Relaxation rate of a kinetically constrained three-state chain

In equilibrium the sites of an infinite chain independently hold 0, 1 or 2, with probabilities 1/6, 1/2 and 1/3. Site i is redrawn at rate 1 in the surroundings 0·0, 0·1, 1·1, 2·0, 2·1, 2·2 (the dot is site i), and is frozen otherwise. Bound the generator's gap Δ.

All bounds are rounded outwards (lower ones down, upper ones up). The percentage width comes from the printed bounds, as does the percentage after “at least”, which is rounded down.

Minus the generator is H = Σhᵢ, where hᵢ = g(1 − average over site i), and the rate g depends on the context, which is written with a dot for that site. A site with 1 on its right is always mobile, so that string can spread to free any site, and only constants are invariant.

On 2 free sites (in parentheses) between fixed ones, the slowest blocks of H are
0(00,01,10,11,20,21,22)2: [[5,0,−3,0,−2,0,0], [0,5,0,−3,0,−2,0], [−1,0,3,0,−2,0,0], [0,−1,0,3,0,−2,0], [−1,0,−3,0,9,−3,−2], [0,−1,0,−3,−1,7,−2], [0,0,0,0,−1,−3,4]]/6, characteristic polynomial x(x − 1)²(3x² − 6x + 1)(9x² − 18x + 7), eigenvalues 0, (3 − √6)/3, (3 − √2)/3, 1 (×2), (3 + √2)/3, …
2(00,01,02,10,11,12,20,21,22)2: [[5,0,0,−3,0,0,−2,0,0], [0,5,0,0,−3,0,0,−2,0], [0,0,5,0,0,−3,0,0,−2], [−1,0,0,3,0,0,−2,0,0], [0,−1,0,0,3,0,0,−2,0], [0,0,−1,0,0,3,0,0,−2], [−1,0,0,−3,0,0,9,−3,−2], [0,−1,0,0,−3,0,−1,7,−2], [0,0,−1,0,0,−3,−1,−3,8]]/6, characteristic polynomial x(x − 1)⁴(3x² − 6x + 1)², eigenvalues 0, (3 − √6)/3 (×2), 1 (×4), (3 + √6)/3 (×2)

Upper bounds. A test function Σₓe^(ikx)uₓ gives Δ ≤ f/S, its Dirichlet form over its variance, per site. Below, [w] is 1 where the string w occurs and 0 elsewhere. For u = [12] at k = π, f sums probability × rate × |change|² over one direction of each move that contributes: 1(2→0)1 1/12 × 1/6 × 1; 1(2→1)1 1/12 × 1/2 × 1; 2(1→0)2 1/18 × 1/6 × 1; 2(2→1)2 1/27 × 1/2 × 1. S is the Fourier sum of the covariances at all distances. The best few distinct bounds from each length of string, with k the best multiple of π/2 or π/3 for each u:
u | mean | covariance at distance 0, 1, … | k | S | f | Δ ≤
[0] | 1/6 | 5/36 | 0 | 5/36 | 125/1296 | 25/36
[10] | 1/12 | 11/144, −1/144 | π | 13/144 | 1/18 | 8/13
[12] | 1/6 | 5/36, −1/36 | π | 7/36 | 1/12 | 3/7
[102] | 1/36 | 35/1296, −1/1296, −1/1296 | π | 35/1296 | 23/1296 | 23/35
[112] | 1/12 | 11/144, −1/144, −1/144 | π | 11/144 | 1/18 | 8/11
Optimizing u on 1, 2, 3, 4, 5 sites (2, 6, 18, 54, 162 parameters, 0.09 s) gives Δ ≤ 25/36, 0.299, 0.189, 0.1810, 0.1805 at k = 0, π, π, π, π.

Lower bounds. Let εₘ be the least nonzero level of m consecutive terms with the worst fixed boundary. Terms more than 1 apart commute, so their products are ≥ 0, and ‖h‖ ≤ 1. Squaring the block and adding its translates, as Knabe did, then gives Δ ≥ (mεₘ − 1)/(m − 1), which no length below makes positive. More flexibly, a semidefinite program makes Σᵢⱼhᵢhⱼ/(m − |i − j|) − γΣhᵢ/m + Y⊗1 − 1⊗Y ≥ 0 on the block, where Y acts on the excited states of m − 1 terms, within each class of strings that they connect. Over all translates Y cancels and only distant products are missing, so H² ≥ γH and Δ ≥ γ.
m | largest matrix | εₘ ≥ | that boundary | unknowns in Y | γ | seconds
2 | 9 | 0.1835 | 0…2 | 18 | fails (≈ −0.53) | 0.02
3 | 27 | 0.0478 | 0…2 | 260 | fails (≈ −0.017) | 0.08
4 | 81 | 0.0543 | 0…2 | 3084 | 0.1760 | 9
5 | 243 | 0.0546 | 1…2 | – | not run | 0.2

What mattered at m = 4. Each version of that inequality is limited by a worst block state (uncertified), whose products at distance 0, 1, … add up to about the best γ, in units of its energy. With Y = 0 it has 7, 35, 45, 13% of its energy on successive terms, whereas Y forces equal shares.
version | % of its energy in the leading contexts | products by distance | γ
Y = 0 | 2·2: 57, 2·0: 22, 0·0: 9, 0·1: 6, the rest: 6 | 1.000, −1.282, 0.049, 0.003 | none
no products beyond distance 1 | 1·1: 48, 2·2: 19, 2·1: 16, 2·0: 7, the rest: 10 | 1.000, −1.023 | none
full | 1·1: 45, 2·1: 23, 2·2: 18, 2·0: 5, the rest: 9 | 1.000, −0.957, 0.111, 0.021 | 0.1760

So 0.1760 ≤ Δ ≤ 0.1805, a width of 2.5% of the upper bound. The level ε₅ ≤ 0.0547, with 1, 6, 26, 45, 22% of its energy on successive terms, lies at least 68% below Δ: the ends put it inside the bulk gap.